Closed walks for free fermions on an infinite decorated chain of four sites per cell

Each site has one fermion mode, and the number of particles is free. H is the sum of h over all shifts of the site numbers by multiples of 4. Enclose the ground-state energy per cell, e₀, for
  (a) h = (−c₁†c₂ + c₂†c₄ − 2c₃†c₄ − c₃†c₆ − c₃†c₇ − c₃†c₈ − 2c₄†c₅ − c₄†c₆ + h.c.)
  (b) h = (c₁†c₂ − c₂†c₄ − c₃†c₄ − c₃†c₆ − c₃†c₇ − c₃†c₈ + c₄†c₅ + c₄†c₆ + h.c.)
  (c) h = (−c₁†c₂ + c₂†c₄ − c₃†c₄ − c₃†c₆ − c₃†c₇ + c₃†c₈ − c₄†c₅ + c₄†c₆ + h.c.)

Bounds, including intermediate ones, are rounded outwards (lower ones down, upper ones up). Percentages come from the rounded numbers as printed.

(a) Let T be the one-particle matrix, with traces per cell. Filling its negative levels gives e₀ = (tr T − S)/2, with S = tr |T|. S is bounded through the traces of powers of T, which are sums over closed walks. Here tr T = 0. Applied to each site's unit vector, T, T² and T³ give the nonzero amplitudes (with × marking repeats)
  site 1: {−2, −1}, {−2, −1, 1, 2 ×2, 5 ×2}, {−26, −12, −5, −4 ×2, −3 ×2, −2 ×2, −1, 1, 2 ×2}
  site 2: {−1 ×3, 1}, {−2, −1 ×3, 1 ×2, 2 ×2, 4 ×2}, {−14, −13, −12, −6, −4, −3, −2 ×2, −1, 1 ×2, 2 ×2, 10}
  site 3: {−2, −1 ×4}, {−1, 1 ×5, 2 ×6, 5, 8}, {−30, −17, −14 ×3, −10, −5, −4 ×5, −3, −2 ×5, −1 ×3, 1}
  site 4: {−2 ×2, −1 ×2, 1}, {−1, 1 ×6, 2 ×2, 4, 11}, {−30, −26, −17, −13, −10, −4, −3 ×2, −2 ×7, −1, 10}
Their squared norms add up to tr T² = 5 + 4 + 8 + 11 = 28, tr T⁴ = 64 + 49 + 119 + 152 = 384 and tr T⁶ = 913 + 689 + 2015 + 2297 = 5914. By Hölder's inequality, √((tr T²)³/tr T⁴) ≤ S ≤ √(n tr T²) for n sites. That is √(28³/384) ≤ S ≤ √(4·28), or 7.5608 ≤ S ≤ 10.5831.

By the rows' sums of absolute values, every level has a size x between 0 and 7. Sum over the levels a polynomial that is nonnegative there, and whose only odd power is x:
  (2x − 5)²(7 − x)(x + 12) = −4x⁴ + 411x² − 1805x + 2100, so S ≤ (−4·384 + 411·28 + 2100·4)/1805 ≤ 10.1784
  (x² − 5x + 4)²(x² + 10x + 29) = x⁶ − 38x⁴ + 573x² − 1000x + 464, so S ≤ (5914 − 38·384 + 573·28 + 464·4)/1000 = 9.222
Finally, e₀ = −S/2.

Hence −4.611 ≤ e₀ ≤ −3.7804, a gap of 22% of the upper bound's depth below the spectrum's mean (at 0). A grid of wavevectors gives −4.291 (uncertified).

(b) Here tr T = 0. Applied to each site's unit vector, T, T² and T³ give the nonzero amplitudes
  site 1: {1 ×2}, {−2, −1 ×3, 1 ×2, 2}, {−1 ×3, 1 ×2, 2 ×2, 3, 6, 7}
  site 2: {−1 ×2, 1 ×2}, {−1 ×3, 1 ×2, 2 ×2, 4}, {−9, −8, −2 ×3, −1 ×4, 2, 6 ×2}
  site 3: {−1 ×5}, {−2, −1, 1 ×6, 2 ×2, 5}, {−10, −9 ×3, −7, −4, −2 ×4, −1 ×5, 1, 2, 3}
  site 4: {−1 ×3, 1 ×2}, {−1, 1 ×4, 2 ×2, 5}, {−10, −8, −7, −3 ×2, −2, −1 ×6, 1, 6, 7}
So tr T² = 2 + 4 + 5 + 5 = 16, tr T⁴ = 13 + 29 + 44 + 38 = 124 and tr T⁶ = 107 + 237 + 443 + 327 = 1114. By Hölder's inequality, √(16³/124) ≤ S ≤ √(4·16), or 5.7473 ≤ S ≤ 8.

Now x ≤ 5:
  (x − 2)²(5 − x)(x + 9) = −x⁴ + 57x² − 196x + 180, so S ≤ (−124 + 57·16 + 180·4)/196 = 377/49 ≤ 7.6939
  (x² − 4x + 3)²(x² + 8x + 19) = x⁶ − 23x⁴ + 235x² − 384x + 171, so S ≤ (1114 − 23·124 + 235·16 + 171·4)/384 = 451/64 ≤ 7.0469
  x(2x − 5)²(5 − x)(8x² + 80x + 225) = −32x⁶ + 1300x⁴ − 18125x² + 28125x, so S ≥ (32·1114 − 1300·124 + 18125·16)/28125 ≥ 5.8470
Finally, e₀ = −S/2.

Hence −3.5235 ≤ e₀ ≤ −2.9235, a gap of 21% of the upper bound's depth below the spectrum's mean (at 0). A grid of wavevectors gives −3.319.

(c) Here tr T = 0. Applied to each site's unit vector, T, T² and T³ give the nonzero amplitudes
  site 1: {−1 ×2}, {−1 ×5, 2 ×2}, {−7, −6, −2, −1 ×2, 1 ×4, 2 ×2}
  site 2: {−1 ×2, 1 ×2}, {−1 ×3, 1 ×2, 2 ×2, 4}, {−9, −6, −2, −1 ×2, 1 ×2, 2, 6, 8}
  site 3: {−1 ×4, 1}, {−2, −1 ×4, 1 ×3, 2 ×2, 5}, {−9 ×3, −8, −2 ×2, −1 ×4, 1 ×3, 2 ×4, 4, 9}
  site 4: {−1 ×2, 1 ×3}, {−2, −1 ×4, 1, 2, 5}, {−8, −7, −1 ×4, 1 ×5, 2, 4, 6, 8, 9}
So tr T² = 2 + 4 + 5 + 5 = 16, tr T⁴ = 13 + 29 + 44 + 38 = 124 and tr T⁶ = 103 + 229 + 435 + 323 = 1090. By Hölder's inequality, √(16³/124) ≤ S ≤ √(4·16), or 5.7473 ≤ S ≤ 8.

Now x ≤ 5:
  (x − 2)²(5 − x)(x + 9) = −x⁴ + 57x² − 196x + 180, so S ≤ (−124 + 57·16 + 180·4)/196 = 377/49 ≤ 7.6939
  (x² − 4x + 3)²(x² + 8x + 19) = x⁶ − 23x⁴ + 235x² − 384x + 171, so S ≤ (1090 − 23·124 + 235·16 + 171·4)/384 = 447/64 ≤ 6.9844
  x(2x − 5)²(5 − x)(8x² + 80x + 225) = −32x⁶ + 1300x⁴ − 18125x² + 28125x, so S ≥ (32·1090 − 1300·124 + 18125·16)/28125 ≥ 5.8197
Finally, e₀ = −S/2.

Hence −3.4922 ≤ e₀ ≤ −2.9098, a gap of 20% of the upper bound's depth below the spectrum's mean (at 0). A grid of wavevectors gives −3.323.